Hydrogen in a spherical cavity: local-energy bounds

In atomic units, H = −½∇² − 1/r acts in the 3D continuum region r < 2, with ψ = 0 at r = 2. Bound E, the lowest level with ℓ = 1, from both sides. Levels are counted within that sector.

Bounds, including intermediate ones, are rounded outwards (lower ones down, upper ones up). Gaps and shortfalls come from the printed numbers.

Removing the wall at r = 2 lowers every level, to the Coulomb level n = 1 + 1 = 2, so E ≥ −1²/(2·2²) = −0.1250. A share 0.22 of the kinetic energy holds −1/r above its level n = 2, −0.125/0.22. The other 0.78 sees the empty cavity, whose lowest level exceeds 2.523, so E ≥ 0.78·2.523 − 0.125/0.22 ≥ 1.399. The tangent 1/r ≤ (11/32)/r² + 8/11 turns the empty cavity's Bessel order 3/2 into 5/4. That function's first positive zero exceeds 4.165, so E ≥ 4.165²/8 − 8/11 ≥ 1.441.

Put r = 2x and write the radial function as r f(x). On 0 < x < 1,
  Hf = [−x f″ − 4f′ − 4f]/(8x).
The boundary condition is f(1) = 0. If f > 0 inside, E lies between the extremes of the local energy e = Hf/f (Barta). For e to stay finite, f needs f′(0) = −f(0) (the cusp) and f″(1) = −4f′(1).

For f = a₀ + a₁x + a₂x² + a₃x³ that means a₀ + a₁ = 0, a₀ + a₁ + a₂ + a₃ = 0 and 2a₁ + 5a₂ + 9a₃ = 0, so f = 2 − 2x − x² + x³ = (1 − x)(2 − x²). Then e = (9 + 2x)/(8 − 4x²), which is least at x = 0 and greatest at x = 1, so 1.125 ≤ E ≤ 2.75.

Degree 4 allows:
  f = (1 − x)(5 − 5x² + 2x³) = 5 − 5x − 5x² + 7x³ − 2x⁴,
  f′ = −5 − 10x + 21x² − 8x³,
  f″ = −10 + 42x − 24x²,
  8x·Hf = 70x − 106x² + 28x³ + 8x⁴,
  e = (35 − 18x − 4x²)/(20 − 20x² + 8x³).
Expand both polynomials in x^j(1 − x)^(3 − j):
j | numerator | denominator | ratio
0 | 35 | 20 | 1.750
1 | 87 | 60 | 1.450
2 | 65 | 40 | 1.625
3 | 13 | 8 | 1.625
The denominators are positive, so f has no other zero and e is a weighted mean of the ratios. Rows 1 and 0 prove 1.450 ≤ E ≤ 1.750. Subdivision sharpens that to 1.562 ≤ E ≤ 1.750, with e least near x = 0.51.

Degree 8 does better:
  f = (1 − x)(552 − 475x² + 17x³ + 159x⁴ − 3x⁵ − 39x⁶ + 10x⁷) = 552 − 552x − 475x² + 492x³ + 142x⁴ − 162x⁵ − 36x⁶ + 49x⁷ − 10x⁸,
  f′ = −552 − 950x + 1476x² + 568x³ − 810x⁴ − 216x⁵ + 343x⁶ − 80x⁷,
  f″ = −950 + 2952x + 1704x² − 3240x³ − 1080x⁴ + 2058x⁵ − 560x⁶,
  8x·Hf = 6958x − 6956x² − 5944x³ + 5912x⁴ + 2592x⁵ − 3286x⁶ + 684x⁷ + 40x⁸,
  e = (3479 + x − 2971x² − 15x³ + 1281x⁴ − 362x⁵ − 20x⁶)/(2208 − 1900x² + 68x³ + 636x⁴ − 12x⁵ − 156x⁶ + 40x⁷).
Expand both polynomials in x^j(1 − x)^(7 − j):
j | numerator | denominator | ratio
0 | 3479 | 2208 | 1.575634
1 | 24354 | 15456 | 1.575699
2 | 70094 | 44468 | 1.576280
3 | 106910 | 67848 | 1.575728
4 | 93296 | 59188 | 1.576265
5 | 46755 | 29672 | 1.575728
6 | 12543 | 7956 | 1.576546
7 | 1393 | 884 | 1.575792
Rows 0 and 6, rounded outwards, prove 1.575634 ≤ E ≤ 1.576547. Subdivision sharpens that to 1.575634 ≤ E ≤ 1.576112, with e least at x = 0.

The next level in the sector is Δ ≈ 4.69 higher. Polynomials fitted to flatten e about a numerical solution's energy, checked exactly, give:
degree | lower | upper | gap/Δ | seconds
5 | 1.547 | 1.607 | 0.013 | 0.009
7 | 1.57551 | 1.57651 | 2.1e-4 | 0.009
9 | 1.5760140 | 1.5760235 | 2.0e-6 | 0.01
11 | 1.576018756 | 1.576018815 | 1.3e-8 | 0.02

At E ≈ 1.576 the eigenfunction's series begins 1 − x − 0.861x² + 0.892x³ + 0.260x⁴ − 0.307x⁵, and f/552 begins 1 − x − 0.861x² + 0.891x³ + 0.257x⁴ − 0.293x⁵. The printed f of degree 8 has ⟨r⟩ ≈ 1.141, against 1.141 for the eigenfunction (both uncertified). Its bounds are 1.0e-4 Δ apart, while its mean energy agrees with E to 1e-8 Δ. The comparison bounds fall short of the best upper bound by 0.36 Δ (free atom), 0.038 Δ (shared kinetic energy) and 0.029 Δ (inverse-square tangent).

Local-energy bounds on the lowest level at four values of ℓ:
ℓ | lower | upper
0 | −0.1251 | −0.1249
1 | 1.5760 | 1.5761
2 | 3.3275 | 3.3276
3 | 5.3420 | 5.3421
So E lies above the lowest level of ℓ = 0, and below every level of ℓ = 2 and 3.